Proving Temple's hypothesis for ¹Σ⁺, ³Σ⁺ and ³Π in two electrons on charges 5/2 and 1 at R = 2.5 bohr

Two electrons move in the continuum around fixed point charges: X(1) and X(2) are a distance R apart, where R = 2.5. In atomic units Ĥ = h₁ + h₂ + 1/r₁₂, with h = −∇²/2 − (5/2)/r_X(1) − 1/r_X(2). Energies omit the Coulomb energy among the centres, (5/2)/2.5 = 1. The point group is C∞v, of whose rotations about the z axis only multiples of 45° are used to sort the states. In each of the sectors ¹Σ⁺ (totally symmetric), ³Σ⁺ and ³Π (transforming like x), the levels are E₀ ≤ E₁ ≤ …, with each multiplet counted once. How much repulsion must a bound on E₁ keep for Temple's inequality to bound E₀?

Bounds are rounded outwards (lower ones and ρ down, upper ones up). Gaps and widths come from the printed numbers, and the gaps are rounded up.

For a normalized ψ of K symmetrized correlated Gaussians, λ = ⟨Ĥ⟩ is an upper bound and r = (Ĥ − λ)ψ is the residual. If λ < ρ ≤ E₁, then (Ĥ − E₀)(Ĥ − ρ) ≥ 0, which gives Temple's E₀ ≥ λ − ‖r‖²/(ρ − λ). Even with half its kinetic energy, h is certified to stay above −7.1. So with T the electrons' kinetic energy and any s > 0, Ĥ + c ≥ (T + s)/2 for c = 14.2 + s/2. Dividing the product by Ĥ + c discounts the residual's short wavelengths, and gives the weighted bound E₀ ≥ λ − μ(ρ + c)/(ρ − λ) for a certified μ ≥ 2⟨r|(T + s)⁻¹|r⟩. Both norms are rounded up far enough to cover the rounding of λ.

The states of h below −0.297 are counted by the eigenvalues above 1 of its Birman–Schwinger kernel. Expanding that in 1300 Sturmians, with a bound on the rest, shows that eigenvalue number 31 is at most 0.97, so there are only 30: 10×σ + 6×π + 3×δ + φ. Gaussian orbitals |i⟩ approximate those, and 6×σ + 3×π + δ more, marked °, allow for correlation. Bounds on their residuals prove h ≥ Σ eᵢ|i⟩⟨i| − 0.297(1 − P), where P projects on all 44. These are the main ones used below, with their radius about the centre of charge, their mean inverse distance from each kind of centre (which shows where they sit) and their e:

orbital | √⟨r²⟩ | ⟨1/r_X(1)⟩ | ⟨1/r_X(2)⟩ | e
1σ | 0.982 | 2.50 | 0.40 | −3.529
2σ | 1.89 | 0.55 | 1.02 | −1.529
1π | 2.09 | 0.65 | 0.39 | −1.144
3σ | 2.69 | 0.66 | 0.28 | −1.049
4σ | 2.5 | 0.55 | 0.67 | −0.871
2π | 3.3 | 0.37 | 0.40 | −0.688
5σ | 4.1 | 0.31 | 0.38 | −0.660
3π | 4.6 | 0.31 | 0.23 | −0.559
6σ | 5.4 | 0.31 | 0.18 | −0.517
7σ | 5.5 | 0.26 | 0.31 | −0.448
4π | 5.2 | 0.23 | 0.24 | −0.397
5π | 6.5 | 0.21 | 0.22 | −0.384
11σ° | 4.5 | 0.42 | 0.60 | −0.232
7π° | 4.2 | 0.57 | 0.30 | −0.110
13σ° | 4.2 | 0.50 | 0.66 | −0.031

Without repulsion a configuration has its bare energy, the sum of its e. A state with an electron outside P is only known to lie above −3.529 − 0.297 = −3.826, a ceiling on every bound from these orbitals. Bazley's projection restores part of the repulsion: by Cauchy–Schwarz, 1/r₁₂ is at least the operator that is (Q r₁₂ Q)⁻¹ on a set Q of configurations and 0 elsewhere, so that replacement lowers every level. A bound is set either by an eigenvalue of the matrix inside Q or by something left outside. Q starts from the lowest two configurations. Each later step adds the lowest one outside if that holds the bound down, and otherwise the one that gains most at that step. The first few give a certificate: with their bare energies D on a diagonal and a rounded matrix M ≥ Q r₁₂ Q, completing squares in D + M⁻¹ − x leaves as many negative ones as there are eigenvalues below x. That is done with the exact M⁻¹ and shown rounded, without terms under 0.0005, and rounding M and x can leave it a little below the table's row for the same configurations. The conclusions use each table's last row, and not these short certificates. Each table also shows how far below λ the two bounds on E₀ fall with that ρ, rounded up.

¹Σ⁺ has 16·17/2 (σ⊗σ) + 9·10/2 (π⊗π) + 4·5/2 (δ⊗δ) + 1·2/2 (φ⊗φ) = 192 configurations. With K = 128 (15 s), λ = −5.6499774, ‖r‖² = 0.208, s = 5, c = 16.7 and μ = 1.14×10⁻⁶.

added to Q | its bare energy | ρ set by | ρ | ρ − λ | Temple gap | weighted gap
nothing |  | 1σ 2σ | −5.058 | 0.5919774 | 0.352 | 0.0000225
(1σ)² | −3.529 − 3.529 = −7.058 | 1σ 2σ | −5.058 | 0.5919774 | 0.352 | 0.0000225
1σ 2σ | −3.529 − 1.529 = −5.058 | Q's matrix | −4.615 | 1.0349774 | 0.201 | 0.0000134
1σ 4σ | −3.529 − 0.871 = −4.400 | Q's matrix | −4.606 | 1.0439774 | 0.200 | 0.0000133
1σ 5σ | −3.529 − 0.660 = −4.189 | Q's matrix | −4.601 | 1.0489774 | 0.199 | 0.0000132
1σ 11σ° | −3.529 − 0.232 = −3.761 | Q's matrix | −4.598 | 1.0519774 | 0.198 | 0.0000132
1σ 7σ | −3.529 − 0.448 = −3.977 | Q's matrix | −4.596 | 1.0539774 | 0.198 | 0.0000131
all 192 |  | Q's matrix | −4.571 | 1.0789774 | 0.193 | 0.0000129

Dropping the repulsion already gives ρ > λ. For the first three, with x = −4.607:

rows of M | rows of M⁻¹, to four decimals | diagonal of D + M⁻¹ − x
0.877  −0.152  −0.095 | 1.1626  0.0912  0.0609 | −1.2884
−0.152  2.304  −0.548 | 0.0912  0.4638  0.0997 | 0.0128
−0.095  −0.548  2.635 | 0.0609  0.0997  0.4024 | 0.6094

The quadratic form is about −1.288(v₁ − 0.071v₂ − 0.047v₃)² + 0.612(v₃ + 0.170v₂)² + 0.0015v₂². Outside Q nothing is below 1σ 3σ at −4.578, so E₁ ≥ −4.607, against the table's −4.606.

³Σ⁺ has 16·15/2 (σ⊗σ) + 9·8/2 (π⊗π) + 4·3/2 (δ⊗δ) = 162 configurations. With K = 256 (48 s), λ = −4.6014704, ‖r‖² = 0.134, s = 5, c = 16.7 and μ = 1.32×10⁻⁶.

added to Q | its bare energy | ρ set by | ρ | ρ − λ | Temple gap | weighted gap
nothing |  | 1σ 3σ | −4.578 | 0.0234704 | 5.71 | 0.0006818
1σ 2σ | −3.529 − 1.529 = −5.058 | 1σ 3σ | −4.578 | 0.0234704 | 5.71 | 0.0006818
1σ 3σ | −3.529 − 1.049 = −4.578 | 1σ 4σ | −4.400 | 0.2014704 | 0.666 | 0.0000806
1σ 4σ | −3.529 − 0.871 = −4.400 | 1σ 5σ | −4.189 | 0.4124704 | 0.325 | 0.0000401
1σ 5σ | −3.529 − 0.660 = −4.189 | Q's matrix | −4.141 | 0.4604704 | 0.292 | 0.0000361
1σ 6σ | −3.529 − 0.517 = −4.046 | Q's matrix | −4.136 | 0.4654704 | 0.288 | 0.0000357
1σ 13σ° | −3.529 − 0.031 = −3.560 | Q's matrix | −4.134 | 0.4674704 | 0.287 | 0.0000355
all 162 |  | Q's matrix | −4.115 | 0.4864704 | 0.276 | 0.0000342

Dropping the repulsion already gives ρ > λ. For the first three, with x = −4.144:

rows of M | rows of M⁻¹, to four decimals | diagonal of D + M⁻¹ − x
2.38  −0.11  −0.49 | 0.4379  0.0253  0.0806 | −0.4761
−0.11  2.29  −0.12 | 0.0253  0.4392  0.0241 | 0.0052
−0.49  −0.12  2.70 | 0.0806  0.0241  0.3861 | 0.1301

The quadratic form is about −0.476(v₁ − 0.053v₂ − 0.169v₃)² + 0.144(v₃ + 0.197v₂)² + 0.0009v₂². Outside Q nothing is below 1σ 5σ at −4.189, so E₁ ≥ −4.189.

³Π has 16·9 (σ⊗π) + 9·4 (π⊗δ) + 4·1 (δ⊗φ) = 184 configurations. With K = 256 (62 s), λ = −4.155376, ‖r‖² = 0.177, s = 5, c = 16.7 and μ = 3.43×10⁻⁶. This ψ also reaches ³Φ, which Bazley's bound puts above −3.826.

added to Q | its bare energy | ρ set by | ρ | ρ − λ | Temple gap | weighted gap
nothing |  | 1σ 2π | −4.217 | −0.061624 | no bound | no bound
1σ 1π | −3.529 − 1.144 = −4.673 | Q's matrix | −4.190 | −0.034624 | no bound | no bound
1σ 2π | −3.529 − 0.688 = −4.217 | 1σ 3π | −4.088 | 0.067376 | 2.63 | 0.000643
1σ 3π | −3.529 − 0.559 = −4.088 | 1σ 4π | −3.926 | 0.229376 | 0.772 | 0.000192
1σ 4π | −3.529 − 0.397 = −3.926 | 1σ 5π | −3.913 | 0.242376 | 0.731 | 0.000181
1σ 5π | −3.529 − 0.384 = −3.913 | Q's matrix | −3.907 | 0.248376 | 0.713 | 0.000177
1σ 7π° | −3.529 − 0.110 = −3.639 | Q's matrix | −3.904 | 0.251376 | 0.705 | 0.000175
all 184 |  | Q's matrix | −3.898 | 0.257376 | 0.688 | 0.000171

In this order it takes two configurations to lift ρ above λ. For the first three, with x = −3.907:

rows of M | rows of M⁻¹, to four decimals | diagonal of D + M⁻¹ − x
2.07  −0.35  −0.53 | 0.5066  0.0482  0.0600 | −0.2594
−0.35  3.38  0.24 | 0.0482  0.3016  −0.0109 | −0.0084
−0.53  0.24  4.28 | 0.0600  −0.0109  0.2417 | 0.0607

The quadratic form is about −0.259(v₁ − 0.186v₂ − 0.231v₃)² + 0.0746(v₃ + 0.003v₂)² + 0.0006v₂². Outside Q nothing is below 1σ 4π at −3.926, so E₁ ≥ −3.926.

Below, E₀ is enclosed by λ and the smallest gap. Separate Ritz calculations bound E₁ from above. The width of E₀'s enclosure is given relative to the ionization energy (the ion's ground energy, from a separate trial function, less this level's upper bound: −3.527 + 5.649 = 2.122 for ¹Σ⁺, −3.527 + 4.601 = 1.074 for ³Σ⁺, −3.527 + 4.155 = 0.628 for ³Π).

sector | leading configurations of E₀ → E₁ (uncertified) | E₀ | width | E₁ | E₁ − E₀
¹Σ⁺ | (1σ)² (94%) → 1σ 2σ (91%) | [−5.6499903, −5.6499774] | 0.00061% | [−4.571, −4.560] | [1.078, 1.090]
³Σ⁺ | 1σ 2σ (96%) → 1σ 3σ (86%) | [−4.6015046, −4.6014704] | 0.0032% | [−4.115, −4.109] | [0.486, 0.493]
³Π | 1σ 1π (87%) → 1σ 2π (78%) | [−4.155547, −4.155376] | 0.027% | [−3.898, −3.889] | [0.257, 0.267]

The second Ritz value of ψ's Gaussians, −4.554 in ¹Σ⁺ and −4.105 in ³Σ⁺, is above E₁ and would be a false ρ. The lowest triplet is ³Σ⁺, as the same methods give ³Π ≥ −4.155547, ³Δ ≥ −3.850 and at least −3.826 in every other sector.